A Delsarte–Yudin test of the axes through a regular simplex with 11 vertices as a ground state of 1/r⁶ on ℝP⁹

N = 11 undirected axes in ℝ¹⁰ act as classical particles. Two at an angle θ have the distance r = sin θ. The energy E sums 1/r⁶ over all 55 pairs, and E₀ is its minimum. The candidate is the axes through the vectors in ℝ¹¹ with 1 entry 10 and 10 entries −1, normalized, in the hyperplane of zero sum.

Bounds are rounded outwards (lower ones down, upper ones up).

Each has squared length 110. Moving j of the positive entries, in C(1, j) C(10, j) ways, lowers the dot product by 121j, so the inner product of the unit vectors is 1 − (11/10)j. For axes these inner products are squared.

With t = cos²θ, a pair has f(t) = 1/(1 − t)³. The zonal polynomials of ℝP⁹ are P₁ = (10t − 1)/9, P₂ = (56t² − 24t + 1)/33, P₃ = (1344t³ − 1120t² + 210t − 5)/429, … Decimals are calculated from unrounded values, and then rounded.
t | partners n | f | P₁ | P₂ | P₃
1/100 | 10 | 1.03061 | −1/10 | 29/1250 | −2851/406250
So E/N = ½ Σ n f = 5000000/970299. The candidate's structure factors S_k = 1 + Σ n P_k are S₁ = 0, S₂ = 154/125, S₃ = 37774/40625, so it's a 1-design. Any configuration's S_k are sums of squares, and for h = Σ c_k P_k,
2E/N = 11c₀ − h(1) + Σ n (f − h) + Σ_(k≥1) c_k S_k.
A bound needs h ≤ f and c₁, c₂, … ≥ 0.

Equality needs h to touch f at the candidate's value of t, tangentially. That takes degree 1, which the design's strength covers. At t = 1/100, f = 1.03061 and f′ = 3.123061, so the tangent is h = 1.311686 + 2.810755 P₁. The slack f − h = (10000/32019867)(t − 1/100)²(19867 − 26600t + 10000t²)/(1 − t)³ is nonnegative on [0, 1).

Hence E₀/N ≥ (11c₀ − h(1))/2 ≈ (11 × 1.311686 − 4.122441)/2. Both slack sums vanish exactly on the candidate, so it is a ground state, and 5.15305 ≤ E₀/N ≤ 5.15306. Newton's products have no negative coefficient on P₁, P₂, …, so the proof works for every f with nonnegative derivatives: the candidate is universally optimal in Cohn and Kumar's sense.